Weighted Anderson clusters for the spin-½ Heisenberg chain with four-spin exchange

Each site n ∈ ℤ has a spin Sₙ of length ½ (ħ = 1), and

H = Σₙ [Sₙ·Sₙ₊₁ + 2 (Sₙ·Sₙ₊₁)(Sₙ₊₂·Sₙ₊₃)].

Bound the ground-state energy per site, e, by sharing each coupling among its copies in a finite cluster, equally and then optimally.

Gaps come from the printed, rounded bounds.

If the translates of K add up to H, then e is at least K's lowest level. All bounds are verified and rounded outwards. On S₁…S₄, equal shares give

K = (1/3) (S₁·S₂ + S₂·S₃ + S₃·S₄) + 2 (S₁·S₂)(S₃·S₄).

For total spin 1, with S₁ + S₂ and S₁ + S₂ + S₃ of lengths (0, ½), (1, ½) or (1, 3/2), the matrix is [[−13/24, √3/12, 0], [√3/12, −11/72, 5√2/18], [0, 5√2/18, −13/72]]. The sectors of K begin at (9 − 4√3)/24 ≈ 0.086 for total spin 0 (2 multiplets), −(5 + 2√29)/24 ≈ −0.6571 for 1 (3) and 0.375 for 2 (1). So e ≥ −0.658.

The lowest multiplet has ⟨S₁·S₂⟩ = −0.23, ⟨S₂·S₃⟩ = −0.44 and ⟨S₃·S₄⟩ = −0.23. To first order, moving part of a positive coupling to a copy with a higher mean raises the level. Optimizing and rounding gives

K = 0.5 S₁·S₂ + 0.5 S₃·S₄ + 2 (S₁·S₂)(S₃·S₄).

For total spin 1, with S₁ + S₂ and S₁ + S₂ + S₃ of lengths (0, ½), (1, ½) or (1, 3/2), the matrix is [[−5/8, 0, 0], [0, 1/24, √2/3], [0, √2/3, −7/24]]. The sectors of K begin at 0.375 for total spin 0, −0.625 for 1 and 0.375 for 2. So e ≥ −0.625.

Matrix-product states of bond dimension χ give e ≤ −0.401 (χ = 2), −0.423 (χ = 4) and −0.426 (χ = 8 to 48). The table has each cluster's lower bound with equal shares, that level's total spin, and the bound with optimized shares. A gap is the distance to −0.426 as a fraction of |e| ≈ 0.426.

cluster | states | equal shares | total spin | gap | optimized | gap | time
S₁…S₄ | 16 | −0.658 | 1 | 54% | −0.625 | 47% | 0.01 s
S₁…S₅ | 32 | −0.530 | degenerate | 24% | −0.530 | 24% | 0.01 s
S₁…S₆ | 64 | −0.570 | 1 | 34% | −0.499 | 17% | 0.01 s
S₁…S₇ | 128 | −0.545 | 3/2 | 28% | −0.476 | 12% | 0.02 s
S₁…S₈ | 256 | −0.508 | 2 | 19% | −0.471 | 11% | 0.1 s
S₁…S₉ | 512 | −0.482 | 3/2 | 13% | −0.458 | 7.5% | 0.2 s
S₁…S₁₀ | 1024 | −0.501 | 2 | 18% | −0.451 | 5.9% | 0.4 s
S₁…S₁₁ | 2048 | −0.494 | 5/2 | 16% | −0.447 | 4.9% | 1 s
S₁…S₁₂ | 4096 | −0.476 | 3 | 12% | −0.446 | 4.7% | 5 s
S₁…S₁₃ | 8192 | −0.469 | 5/2 | 10% | −0.442 | 3.8% | 5 s
S₁…S₁₄ | 16384 | −0.478 | 3 | 12% | −0.439 | 3.1% | 11 s

So −0.439 ≤ e ≤ −0.426. The lower bound comes from the row S₁…S₁₄, by a separate certificate that is not printed. Optimized, S₁…S₉ already beats the −0.469 of 13 spins with equal shares. On S₁…S₁₁ optimizing gains 0.047. With the rest kept equal, reweighting Sₙ·Sₙ₊₁ alone recovers 91% of the unrounded gain; (Sₙ·Sₙ₊₁)(Sₙ₊₂·Sₙ₊₃) alone, 23% (separate gains need not add up).

On S₁…S₁₄, the rounded shares below, listed from left to right, prove e ≥ −0.440. This cluster's −0.439 in the table above uses the shares before rounding. At the optimum, some state of the lowest level gives all copies of a term one mean. The means are uncertified.

term | copies' means at equal shares | new shares | common mean at the optimum | trial state
Sₙ·Sₙ₊₁ | −0.61, −0.26, 0.15, −0.11, −0.55, −0.19, 0.14, −0.19, −0.55, −0.11, 0.15, −0.26, −0.61 | 0.01, 0.04, 0.05, 0.09, 0.11, 0.13, 0.14, 0.13, 0.11, 0.09, 0.05, 0.04, 0.01 | −0.192 | −0.190
(Sₙ·Sₙ₊₁)(Sₙ₊₂·Sₙ₊₃) | −0.15, −0.08, −0.14, −0.13, −0.14, −0.07, −0.14, −0.13, −0.14, −0.08, −0.15 | 0.08, 0.12, 0.17, 0.23, 0.26, 0.27, 0.27, 0.23, 0.17, 0.12, 0.08 | −0.123 | −0.118

Periodic rings have the uncertified energies per site −0.4155 for 14 sites (above [−0.439, −0.426]), −0.4277 for 15 (inside) and −0.4339 for 16 (inside).

With coupling J on (Sₙ·Sₙ₊₁)(Sₙ₊₂·Sₙ₊₃), the cluster S₁…S₄ has these rounded best shares. The upper bounds use χ ≤ 16.

J | equal-share bound | shares of Sₙ·Sₙ₊₁ | e ≥ | e ≤
0.5 | −0.398 | 0.42, 0.16, 0.42 | −0.358 | −0.321
1 | −0.482 | 0.5, 0, 0.5 | −0.4375 | −0.321
3 | −0.838 | 0.5, 0, 0.5 | −0.8125 | −0.548
4 | −1.021 | 0.5, 0, 0.5 | −1 | −0.674